Proving Temple's hypothesis for ¹A₁′, ³E′ and ³A₁′ in CH₃⁷⁺ (centred triangle, R = 1 bohr)

Two electrons move in the continuum around fixed nuclei: H(1), H(2) and H(3) form an equilateral triangle, at a distance R from C at its centre, where R = 1. In atomic units Ĥ = h₁ + h₂ + 1/r₁₂, with h = −∇²/2 − 6/r_C − 1/r_H(1) − 1/r_H(2) − 1/r_H(3). Energies omit the nuclear repulsion, 3·6/1 + 3·1/1.732 ≈ 19.732. The point group is D3h, with C at (0, 0, 0), H(1) at (1.00, 0, 0), H(2) at (−0.50, 0.87, 0) and H(3) at (−0.50, −0.87, 0). In each of the sectors ¹A₁′ (totally symmetric), ³E′ (transforming like x) and ³A₁′, the levels are E₀ ≤ E₁ ≤ …, with each multiplet counted once. How much repulsion must a bound on E₁ keep for Temple's inequality to bound E₀?

Bounds are rounded outwards (lower ones and ρ down, upper ones up). Gaps and widths come from the printed numbers, and the gaps are rounded up.

For a normalized ψ of K symmetrized correlated Gaussians, λ = ⟨Ĥ⟩ is an upper bound and r = (Ĥ − λ)ψ is the residual. If λ < ρ ≤ E₁, then (Ĥ − E₀)(Ĥ − ρ) ≥ 0, which gives Temple's E₀ ≥ λ − ‖r‖²/(ρ − λ). Even with half its kinetic energy, h is certified to stay above −42. So with T the electrons' kinetic energy and any s > 0, Ĥ + c ≥ (T + s)/2 for c = 84 + s/2. Dividing the product by Ĥ + c discounts the residual's short wavelengths, and gives the weighted bound E₀ ≥ λ − μ(ρ + c)/(ρ − λ) for a certified μ ≥ 2⟨r|(T + s)⁻¹|r⟩. Both norms are rounded up far enough to cover the rounding of λ.

The states of h below −2 are counted by the eigenvalues above 1 of its Birman–Schwinger kernel. Expanding that in 2024 Sturmians, with a bound on the rest, shows that eigenvalue number 31 is at most 0.921, so there are only 30: 7×a₁′ + 6×e′ + 4×a₂″ + 3×e″ + a₂′. Gaussian orbitals |i⟩ approximate those, and 2×a₂″ + 3×a₁′ + 3×e′ + e″ more, marked °, allow for correlation. Bounds on their residuals prove h ≥ Σ eᵢ|i⟩⟨i| − 2(1 − P), where P projects on all 43. These are the main ones used below, with their radius about the centre of charge, their mean inverse distance from each kind of centre (which shows where they sit) and their e:

orbital | √⟨r²⟩ | ⟨1/r_C⟩ | ⟨1/r_H(1)⟩ | e
1a₁′ | 0.289 | 6.00 | 1.00 | −21.003
1e′ | 0.853 | 1.55 | 1.06 | −7.577
2a₁′ | 0.992 | 1.62 | 1.00 | −7.341
2e′ | 1.3 | 0.93 | 0.92 | −4.442
3a₁′ | 1.4 | 0.89 | 0.79 | −4.103
3e′ | 1.7 | 0.86 | 0.67 | −3.824
4a₁′ | 2.0 | 0.83 | 0.59 | −3.641
5a₁′ | 2.0 | 0.60 | 0.64 | −2.683
4e′ | 2.4 | 0.54 | 0.54 | −2.502
5e′ | 2.5 | 0.52 | 0.49 | −2.428
6a₁′ | 2.7 | 0.50 | 0.45 | −2.333
7a₁′ | 3.3 | 0.50 | 0.38 | −2.162
8a₁′° | 1.7 | 1.03 | 1.16 | −0.652
8e′° | 1.4 | 1.85 | 0.88 | −0.346
9a₁′° | 1.3 | 1.96 | 0.83 | −0.031
10a₁′° | 0.78 | 6.79 | 1.09 | 2.044

Without repulsion a configuration has its bare energy, the sum of its e. A state with an electron outside P is only known to lie above −21.003 − 2 = −23.003, a ceiling on every bound from these orbitals. Bazley's projection restores part of the repulsion: by Cauchy–Schwarz, 1/r₁₂ is at least the operator that is (Q r₁₂ Q)⁻¹ on a set Q of configurations and 0 elsewhere, so that replacement lowers every level. A bound is set either by an eigenvalue of the matrix inside Q or by something left outside. Q starts from the lowest two configurations. Each later step adds the lowest one outside if that holds the bound down, and otherwise the one that gains most at that step. The first few give a certificate: with their bare energies D on a diagonal and a rounded matrix M ≥ Q r₁₂ Q, completing squares in D + M⁻¹ − x leaves as many negative ones as there are eigenvalues below x. That is done with the exact M⁻¹ and shown rounded, without terms under 0.0005, and rounding M and x can leave it a little below the table's row for the same configurations. The conclusions use each table's last row, and not these short certificates. Each table also shows how far below λ the two bounds on E₀ fall with that ρ, rounded up.

¹A₁′ has 10·11/2 (a₁′⊗a₁′) + 9·10/2 (e′⊗e′) + 6·7/2 (a₂″⊗a₂″) + 4·5/2 (e″⊗e″) + 1·2/2 (a₂′⊗a₂′) = 132 configurations. With K = 128 (53 s), λ = −38.40754160, ‖r‖² = 5.22, s = 20, c = 94 and μ = 1.46×10⁻⁶.

added to Q | its bare energy | ρ set by | ρ | ρ − λ | Temple gap | weighted gap
nothing |  | 1a₁′ 2a₁′ | −28.344 | 10.06354160 | 0.519 | 0.00000953
(1a₁′)² | −21.003 − 21.003 = −42.006 | 1a₁′ 2a₁′ | −28.344 | 10.06354160 | 0.519 | 0.00000953
1a₁′ 2a₁′ | −21.003 − 7.341 = −28.344 | Q's matrix | −27.248 | 11.15954160 | 0.468 | 0.00000874
1a₁′ 4a₁′ | −21.003 − 3.641 = −24.644 | Q's matrix | −27.201 | 11.20654160 | 0.466 | 0.00000871
1a₁′ 10a₁′° | −21.003 + 2.044 = −18.959 | Q's matrix | −27.155 | 11.25254160 | 0.464 | 0.00000868
1a₁′ 7a₁′ | −21.003 − 2.162 = −23.165 | Q's matrix | −27.123 | 11.28454160 | 0.463 | 0.00000866
1a₁′ 8a₁′° | −21.003 − 0.652 = −21.655 | Q's matrix | −27.098 | 11.30954160 | 0.462 | 0.00000864
all 132 |  | Q's matrix | −27.006 | 11.40154160 | 0.458 | 0.00000858

Dropping the repulsion already gives ρ > λ. For the first three, with x = −27.203:

rows of M | rows of M⁻¹, to four decimals | diagonal of D + M⁻¹ − x
0.365  −0.112  −0.048 | 2.8712  0.3733  0.1288 | −11.9318
−0.112  0.955  −0.271 | 0.3733  1.1409  0.1762 | −0.0001
−0.048  −0.271  1.856 | 0.1288  0.1762  0.5679 | 3.1269

The quadratic form is about −11.932(v₁ − 0.031v₂ − 0.011v₃)² + 3.128(v₃ + 0.058v₂)² + 0.0012v₂². Outside Q nothing is below 1a₁′ 3a₁′ at −25.106, so E₁ ≥ −27.203, against the table's −27.201.

³E′ has 10·9 (a₁′⊗e′) + 9·8/2 (e′⊗e′) + 9·1 (e′⊗a₂′) + 6·4 (a₂″⊗e″) + 4·3/2 (e″⊗e″) = 165 configurations. With K = 128 (65 s), λ = −27.236212, ‖r‖² = 5.06, s = 20, c = 94 and μ = 2.08×10⁻⁵.

added to Q | its bare energy | ρ set by | ρ | ρ − λ | Temple gap | weighted gap
nothing |  | 1a₁′ 2e′ | −25.445 | 1.791212 | 2.83 | 0.000797
1a₁′ 1e′ | −21.003 − 7.577 = −28.580 | 1a₁′ 2e′ | −25.445 | 1.791212 | 2.83 | 0.000797
1a₁′ 2e′ | −21.003 − 4.442 = −25.445 | 1a₁′ 3e′ | −24.827 | 2.409212 | 2.11 | 0.000598
1a₁′ 3e′ | −21.003 − 3.824 = −24.827 | Q's matrix | −24.661 | 2.575212 | 1.97 | 0.000561
1a₁′ 5e′ | −21.003 − 2.428 = −23.431 | Q's matrix | −24.645 | 2.591212 | 1.96 | 0.000557
1a₁′ 8e′° | −21.003 − 0.346 = −21.349 | Q's matrix | −24.624 | 2.612212 | 1.94 | 0.000553
1a₁′ 4e′ | −21.003 − 2.502 = −23.505 | Q's matrix | −24.610 | 2.626212 | 1.93 | 0.000550
all 165 |  | Q's matrix | −24.585 | 2.651212 | 1.91 | 0.000545

Dropping the repulsion already gives ρ > λ. For the first three, with x = −24.662:

rows of M | rows of M⁻¹, to four decimals | diagonal of D + M⁻¹ − x
0.856  −0.086  −0.243 | 1.2273  0.0800  0.1799 | −2.6907
−0.086  1.288  0.014 | 0.0800  0.7817  0.0051 | −0.0013
−0.243  0.014  1.652 | 0.1799  0.0051  0.6317 | 0.4667

The quadratic form is about −2.691(v₁ − 0.030v₂ − 0.067v₃)² + 0.479(v₃ + 0.022v₂)² + 0.0008v₂². Outside Q nothing is below 1a₁′ 4e′ at −23.505, so E₁ ≥ −24.662, against the table's −24.661.

³A₁′ has 10·9/2 (a₁′⊗a₁′) + 9·8/2 (e′⊗e′) + 6·5/2 (a₂″⊗a₂″) + 4·3/2 (e″⊗e″) = 102 configurations. With K = 128 (66 s), λ = −27.183351, ‖r‖² = 6.19, s = 20, c = 94 and μ = 6.82×10⁻⁶.

added to Q | its bare energy | ρ set by | ρ | ρ − λ | Temple gap | weighted gap
nothing |  | 1a₁′ 3a₁′ | −25.106 | 2.077351 | 2.98 | 0.000227
1a₁′ 2a₁′ | −21.003 − 7.341 = −28.344 | 1a₁′ 3a₁′ | −25.106 | 2.077351 | 2.98 | 0.000227
1a₁′ 3a₁′ | −21.003 − 4.103 = −25.106 | 1a₁′ 4a₁′ | −24.644 | 2.539351 | 2.44 | 0.000187
1a₁′ 4a₁′ | −21.003 − 3.641 = −24.644 | Q's matrix | −24.360 | 2.823351 | 2.20 | 0.000169
1a₁′ 6a₁′ | −21.003 − 2.333 = −23.336 | Q's matrix | −24.336 | 2.847351 | 2.18 | 0.000167
1a₁′ 9a₁′° | −21.003 − 0.031 = −21.034 | Q's matrix | −24.308 | 2.875351 | 2.16 | 0.000166
1a₁′ 8a₁′° | −21.003 − 0.652 = −21.655 | Q's matrix | −24.303 | 2.880351 | 2.15 | 0.000166
all 102 |  | Q's matrix | −24.292 | 2.891351 | 2.15 | 0.000165

Dropping the repulsion already gives ρ > λ. For the first three, with x = −24.361:

rows of M | rows of M⁻¹, to four decimals | diagonal of D + M⁻¹ − x
0.972  −0.054  −0.262 | 1.0716  0.0410  0.1505 | −2.9114
−0.054  1.345  0.018 | 0.0410  0.7452  −0.0014 | 0.0002
−0.262  0.018  1.861 | 0.1505  −0.0014  0.5585 | 0.2755

The quadratic form is about −2.911(v₁ − 0.014v₂ − 0.052v₃)² + 0.283(v₃ + 0.002v₂)² + 0.0007v₂². Outside Q nothing is below 1a₁′ 5a₁′ at −23.686, so E₁ ≥ −24.361, against the table's −24.360.

Below, E₀ is enclosed by λ and the smallest gap. Separate Ritz calculations bound E₁ from above. The width of E₀'s enclosure is given relative to the ionization energy (the ion's ground energy, from a separate trial function, less this level's upper bound: −21.000 + 38.407 = 17.407 for ¹A₁′, −21.000 + 27.236 = 6.236 for ³E′, −21.000 + 27.183 = 6.183 for ³A₁′).

sector | leading configurations of E₀ → E₁ (uncertified) | E₀ | width | E₁ | E₁ − E₀
¹A₁′ | (1a₁′)² (99%) → 1a₁′ 2a₁′ (97%) | [−38.40755018, −38.40754160] | 0.000049% | [−27.006, −26.920] | [11.401, 11.488]
³E′ | 1a₁′ 1e′ (98%) → 1a₁′ 2e′ (97%) | [−27.236757, −27.236212] | 0.0087% | [−24.585, −24.563] | [2.651, 2.674]
³A₁′ | 1a₁′ 2a₁′ (99%) → 1a₁′ 3a₁′ (97%) | [−27.183516, −27.183351] | 0.0027% | [−24.292, −24.271] | [2.891, 2.913]

The second Ritz value of ψ's Gaussians, −26.813 in ¹A₁′, −24.267 in ³E′ and −24.014 in ³A₁′, is above E₁ and would be a false ρ. The lowest triplet is ³E′, as the same methods give ³A₁′ ≥ −27.183516, ³A₂″ ≥ −26.721, ³E″ ≥ −24.217 and at least −23.099 in every other sector.